Sturm sequences for a spin-1 condensate of eight atoms

Three boson modes hold 8 atoms with n₊ = n₋, and H = Un₀n₊ + δn₊ + g(a₊†a₋†a₀² + h.c.). Enclose the two lowest levels E₀ and E₁ for
  (a) U = −2, δ = 4, g = 1
  (b) U = −1, δ = 2, g = 1
  (c) U = −2, δ = −1, g = 1
  (d) U = 3, δ = 4, g = 3

Bounds are rounded outwards (lower ones down, upper ones up), and square roots are rounded up. Percentages come from the rounded numbers as printed, and are rounded up.

(a) In the states with n₊ = k, for k = 0 to 4, H is tridiagonal, and the squared element from k to k + 1 is cₖ = g²(k + 1)²(8 − 2k)(7 − 2k). The diagonal is d = (0, −8, −8, 0, 16), and c = (56, 120, 108, 32). With √c ≤ (7.5, 11, 10.4, 5.7), Gershgorin gives E₀ ≥ −29.4. Gaussian elimination writes H − E as a sum of squares, weighted by the pivots q₀ = d₀ − E and qₖ₊₁ = dₖ₊₁ − E − cₖ/qₖ. By Sylvester's law of inertia, as many are negative as there are levels below E. They are exact fractions, shown rounded:
E | pivots (rounded) | levels below E
−22.8 | 22.80, 12.34, 5.08, 1.53, 17.94 | 0
−22.7 | 22.70, 12.23, 4.89, 0.62, −13.22 | 1
−7.9 | 7.90, −7.19, 16.59, 1.39, 0.90 | 1
−7.8 | 7.80, −7.38, 16.06, 1.08, −5.95 | 2
So −22.8 < E₀ < −22.7 and −7.9 < E₁ < −7.8. E₁ − E₀ is 14.9 to within 0.7%.

(b) The diagonal is d = (0, −4, −4, 0, 8), and c = (56, 120, 108, 32). With √c ≤ (7.5, 11, 10.4, 5.7), Gershgorin gives E₀ ≥ −25.4.
E | pivots (rounded) | levels below E
−19.5 | 19.50, 12.63, 6.00, 1.49, 6.06 | 0
−19.4 | 19.40, 12.51, 5.81, 0.81, −12.00 | 1
−6.7 | 6.70, −5.66, 23.91, 2.18, 0.04 | 1
−6.6 | 6.60, −5.88, 22.99, 1.90, −2.22 | 2
So −19.5 < E₀ < −19.4 and −6.7 < E₁ < −6.6. E₁ − E₀ is 12.8 to within 0.8%.

(c) The diagonal is d = (0, −13, −18, −15, −4), and c = (56, 120, 108, 32). With √c ≤ (7.5, 11, 10.4, 5.7), Gershgorin gives E₀ ≥ −39.4.
E | pivots (rounded) | levels below E
−31.9 | 31.90, 17.14, 6.90, 1.25, 2.29 | 0
−31.8 | 31.80, 17.04, 6.76, 0.82, −11.35 | 1
−17 | 17.00, 0.71, −171.00, 2.63, 0.84 | 1
−16.9 | 16.90, 0.59, −205.74, 2.42, −0.30 | 2
So −31.9 < E₀ < −31.8 and −17 < E₁ < −16.9. E₁ − E₀ is 14.9 to within 0.7%.

(d) The diagonal is d = (0, 22, 32, 30, 16), and c = (504, 1080, 972, 288). With √c ≤ (22.5, 32.9, 31.2, 17), Gershgorin gives E₀ ≥ −33.4.
E | pivots (rounded) | levels below E
−25.9 | 25.90, 28.44, 19.93, 7.12, 1.45 | 0
−25.8 | 25.80, 28.27, 19.59, 6.18, −4.77 | 1
−4.4 | 4.40, −88.15, 48.65, 14.42, 0.43 | 1
−4.3 | 4.30, −90.91, 48.18, 14.13, −0.09 | 2
So −25.9 < E₀ < −25.8 and −4.4 < E₁ < −4.3. E₁ − E₀ is 21.5 to within 0.5%.